Stability against breakup of a biexciton with hole masses 10 and 1 and electron masses 2 and 1.5 in a plane

Four point charges move in a continuous plane, with H = Σ pᵢ²/2mᵢ + Σᵢ<ⱼ qᵢqⱼ/rᵢⱼ and ħ = 1. Particles 1 to 4 have charges +1, −1, −1, +1 and masses 10, 2, 1.5, 1. E is the bottom of the spectrum, at zero total momentum. Labels such as 12 name groups of particles. Is there a bound state, and by how much?

All bounds are rounded outwards (lower ones down, upper ones up), with T and the required −V rounded up. Percentages come from the printed numbers and, except the first trial function's, are rounded down.

By the HVZ theorem the continuum starts at the lowest breakup into two fragments. A trial energy proves binding only against lower bounds on those. A fragment with no attraction counts as 0, and a pair with attraction −g/r and ν = 1/mᵢ + 1/mⱼ has −2g²/ν. Triples are bounded below by a verified local energy (Barta) or by their pairs. Upper bounds come from Gaussians or from their own breakups. Rounded outwards:
12: g = 1, ν = 0.6, energy [−3.3334, −3.3333]
13: g = 1, ν = 23/30, energy [−2.6087, −2.6086]
24: g = 1, ν = 1.5, energy [−1.3334, −1.3333]
34: g = 1, ν = 5/3, energy −1.2
123: [−3.4470, −3.4223], at least 2.6% below its pair 12
124: [−3.3468, −3.3333], not shown to be below its pair 12
134: [−2.6215, −2.6090], at least 0.011% below its pair 13
234: [−1.4554, −1.4442], at least 8.3% below its pair 24

The breakups are:
fragments | their charges | energy
12 + 34 | 0, 0 | [−4.5334, −4.5333]
13 + 24 | 0, 0 | [−3.9421, −3.9419]
123 + 4 | −1, +1 | [−3.4470, −3.4223]
124 + 3 | +1, −1 | [−3.3468, −3.3333]
134 + 2 | +1, −1 | [−2.6215, −2.6090]
234 + 1 | −1, +1 | [−1.4554, −1.4442]
14 + 23 | +2, −2 | 0
The lowest is 12 + 34.

A first trial function is exp(−Σ aᵢⱼrᵢⱼ²), with a₁₂ = 4.4, a₁₃ = 0.018, a₂₄ = 0.0047, a₃₄ = 0.56 and the rest zero. Its kinetic energy is Σaν ≈ (4.4 × 0.6 + 0.018 × 23/30 + 0.0047 × 1.5 + 0.56 × 5/3) ≈ 3.59. Each ⟨1/r⟩ is √(2π/Ω), where Ω is the pair's resistance in a network of conductances aᵢⱼ: Ω₁₂ = 0.2271, Ω₁₃ = 44.14, Ω₁₄ = 45.18, Ω₂₃ = 44.27, Ω₂₄ = 45.31, Ω₃₄ = 1.774. The potential energy is −5.260 − 0.3773 + 0.3729 + 0.3767 − 0.3724 − 1.882 ≈ −7.14. The total, about −3.55, is 22% short of −4.5334.

Sums of such Gaussians, with every aᵢⱼ locally optimized as a random search adds terms, under a growing cap on their widths, give in ball arithmetic the upper bounds U. Margins are relative, and rounded down.
Gaussians | U | margin below −4.5334 | seconds
1 | −3.55 | −21.7% | 0.1
3 | −4.28 | −5.59% | 0.3
8 | −4.49 | −0.958% | 0.9
20 | −4.6718 | 3.05% | 2.0
60 | −4.7258 | 4.24% | 4.1
200 | −4.7322 | 4.38% | 15

U first passes −4.5334 with 20 Gaussians. The system is bound, by at least 0.198. A separate splitting of H into triples gives E ≥ −5.455, so the binding energy is at most 0.922.

In the last trial state (⟨1/r⟩ is rounded so as to raise the energy, and ⟨r⟩ is uncertified):
pairs | qᵢqⱼ | ⟨1/r⟩ | ⟨r⟩ | ⟨r⟩ of the pair alone
12 | −1 | 5.7151 | 0.382 | 0.300
13 | −1 | 2.9348 | 0.807 | 0.383
14 | +1 | 1.5443 | 1.05 | –
23 | +1 | 1.7700 | 0.945 | –
24 | −1 | 1.8680 | 1.03 | 0.750
34 | −1 | 2.2605 | 0.853 | 0.833
Its potential energy is thus V ≤ −9.4641, and its kinetic energy is found to be T ≤ 5.5090/m₁ + 4.4590/m₂ + 1.6499/m₃ + 0.85201/m₄. For other masses the same state, best dilated, gives E ≤ −V²/(4T). That proves binding if it's below each breakup whose fragments don't have opposite charges, since a 1/r tail binds any that do. For example:
change | T | E ≤ | those breakups ≥ | verdict
m₁ × 0.8 | 4.8701 | −4.597 | −4.400 (12 + 34) | bound
m₁ × 1.25 | 4.6222 | −4.844 | −4.649 (12 + 34) | bound
m₂ × 0.8 | 5.2898 | −4.233 | −3.959 (12 + 34) | bound
m₂ × 1.25 | 4.2865 | −5.223 | −5.200 (12 + 34) | bound
m₃ × 0.8 | 5.0074 | −4.471 | −4.425 (12 + 34) | bound
m₃ × 1.25 | 4.5124 | −4.962 | −4.638 (12 + 34) | bound
m₄ × 0.8 | 4.9454 | −4.527 | −4.377 (12 + 34) | bound
m₄ × 1.25 | 4.5620 | −4.908 | −4.697 (12 + 34) | bound
At the original masses it's enough that −V ≥ 9.2637 > √(4 × 4.7324 × 4.5334). The repulsions add up to at most 3.315 and can only raise thresholds, so they could all be 6.0% stronger.